A lower bound from overlapping impurity models for a 16-site piece of the square lattice in the Hubbard model

The sites, with one orbital each, lie on a square grid:

     1   2   3   4
 5   6   7   8   9
10  11      12  13  14
                15  16

The 21 nearest-neighbour bonds are 1–2–3–4, 5–6–7–8–9, 10–11, 12–13–14, 15–16, 1–6, 2–7, 3–8, 4–9, 5–10, 6–11, 8–12, 9–13, 13–15 and 14–16. The Hamiltonian is H = −t Σ hᵢⱼ + U Σ nᵢ↑nᵢ↓, where hᵢⱼ = Σσ (c†ᵢσ cⱼσ + h.c.) hops along a bond. Here t = 1 and U = 3, so energies are in units of t.

We bound E₀, the lowest energy of this finite lattice model with 16 electrons, by writing H as small impurity models plus free electrons.

Bounds are rounded outwards (lower ones down, upper ones up, after a tiny safety margin that can shift even round values). Gaps and their percentages come from the printed numbers.

The one-electron levels are ±2.901, ±2.405, ±1.956, ±1.347, ±0.929, ±0.491, ±0.238 and 0 (twice), so 16 free electrons leave an open shell, with two in the two orbitals at 0. The best determinant found, with Sᶻ = 1, gives −10.827 and a matrix-product state of bond dimension 320 gives E₀ ≤ −11.856. The difference, 1.029, serves as the correlation energy.

Let P be the spin-summed density matrix of free electrons at a temperature τ. For τ = 0.7, the best of seven tried for single sites, the chemical potential is 0.00 and the occupations, each rounded from its full value, are 1.97, 1.94, 1.88, 1.75, 1.58, 1.34, 1.17, 1.00 (×2), 0.83, 0.66, 0.42, 0.25, 0.12, 0.06 and 0.03. In P, site i is tied to just one other orbital, its bath fᵢ ∝ Σ Pᵢⱼcⱼ over j ≠ i. Since 3n↑n↓ = 1.5(n − 1)² + 1.5(n − 1), we take from H, for each site, the two-orbital piece 1.5(nᵢ − 1)² − vΣσ(c†ᵢσfᵢσ + h.c.), with fᵢ normalized. What remains has no interaction, and the lowest energies of all the parts add up to a lower bound, although the fᵢ overlap. A piece's lowest energy is 0.75 − √(0.5625 + 4v²). Below, fᵢ is row i of 100P, rounded and without its smallest entries, for the first of the equivalent sites; v is tuned; and the slack is the piece's mean in the symmetry-averaged trial state less its bound.

sites | fᵢ ∝ | v | energy ≥ | slack
1 | 44c₂ + 40c₆ − 11c₈ − 8c₁₀ + 3c₁₃ − 2c₄ | 0.4 | −0.3466 | 0.127
2 | 44c₁ + 41c₃ + 36c₇ − 10c₉ − 7c₅ − 7c₁₁ − 6c₁₂ + 2c₁₄ + 2c₁₅ | 0.52 | −0.5323 | 0.146
3 | 45c₄ + 41c₂ + 33c₈ − 10c₆ − 9c₁₃ + 3c₁₀ + 3c₁₆ | 0.54 | −0.5649 | 0.148
4 | 45c₃ + 45c₉ − 12c₁₂ − 11c₇ − 2c₁ − 2c₁₄ − 2c₁₅ | 0.57 | −0.6146 | 0.109
5, 11 | 46c₁₀ + 38c₆ − 7c₂ − 2c₈ | 0.36 | −0.2897 | 0.142
6 | 40c₁ + 38c₅ + 38c₁₁ + 37c₇ − 10c₃ − 2c₁₂ | 0.57 | −0.6146 | 0.167
7 | 40c₈ + 37c₆ + 36c₂ − 11c₄ − 8c₁₀ − 6c₁₃ + 2c₁₆ | 0.4 | −0.3466 | 0.158
8 | 42c₁₂ + 40c₇ + 33c₃ + 33c₉ − 11c₁ − 6c₁₄ − 6c₁₅ − 2c₅ − 2c₁₁ | 0.64 | −0.7336 | 0.159
9 | 45c₄ + 37c₁₃ + 33c₈ − 10c₂ − 8c₁₆ | 0.46 | −0.4370 | 0.144
10 | 46c₅ + 46c₁₁ − 8c₁ − 8c₇ + 3c₃ | 0.5 | −0.5001 | 0.119
12 | 42c₈ + 41c₁₃ − 12c₄ − 9c₁₆ − 6c₂ − 2c₆ | 0.41 | −0.3613 | 0.129
13 | 41c₁₂ + 38c₁₄ + 38c₁₅ + 37c₉ − 9c₃ − 6c₇ + 3c₁ | 0.6 | −0.6651 | 0.163
14, 15 | 46c₁₆ + 38c₁₃ − 6c₈ + 2c₂ − 2c₄ | 0.36 | −0.2897 | 0.143
16 | 46c₁₄ + 46c₁₅ − 9c₁₂ − 8c₉ + 3c₃ + 2c₇ | 0.53 | −0.5485 | 0.119

The 16 pieces add up to at least −7.424. H's one-body matrix less theirs has eigenvalues e = ±1.5062, ±1.1147, ±0.7063, ±0.3054, ±0.0442, ±0.0013, ±0.0002 and 0 (twice), and the remainder is Σ e(n − 1) over those orbitals. With 16 electrons Σ e(n − 1) is at least −7.357, so E₀ ≥ −7.357 − 7.424 = −14.781. The 16 pieces' slacks add up to 2.258, which is 77% of the 2.925 between this and the upper bound.

With P unrounded, τ sets how far the baths reach. A piece can also be a bond with its baths (orthogonalized to it and each other), any one-body terms and tuned shares of U. Each bound is found and verified in about 0.1 s for sites and 1.5 s for bonds, and gaps are shares of the correlation energy.

τ | neighbours' share of Σ Pᵢⱼ², i ≠ j | E₀ ≥ from 16 sites | gap | E₀ ≥ from 21 bonds | gap
0.1 | 80% | −16.183 | 421% | −14.281 | 236%
0.2 | 85% | −15.642 | 368% | −13.911 | 200%
0.3 | 89% | −15.227 | 328% | −13.636 | 173%
0.5 | 94% | −14.826 | 289% | −13.341 | 144%
0.7 | 97% | −14.780 | 284% | −13.185 | 129%
1 | 99% | −14.964 | 302% | −13.105 | 121%
2 | 99.8% | −15.457 | 350% | −13.300 | 140%

Without baths, the bounds and gaps are −20.535 (843%) for sites, −18.387 (635%) for bonds and −16.424 (444%) for triples. At best, −13.105 ≤ E₀ ≤ −11.856. At other U, the best of those temperatures give:

U | best determinant | E₀ ≤ | τ | E₀ ≥ from sites | gap | τ | E₀ ≥ from bonds | gap
0.5 | −18.664 | −18.728 | 0.2 | −19.188 | 719% | 0.1 | −18.923 | 305%
1 | −16.807 | −17.060 | 0.3 | −18.112 | 416% | 0.3 | −17.588 | 209%
2 | −13.403 | −14.156 | 0.5 | −16.315 | 287% | 0.7 | −15.182 | 136%
4 | −8.933 | −10.086 | 1 | −13.432 | 290% | 1 | −11.426 | 116%
8 | −5.017 | −6.089 | 2 | −9.178 | 288% | 2 | −7.130 | 97%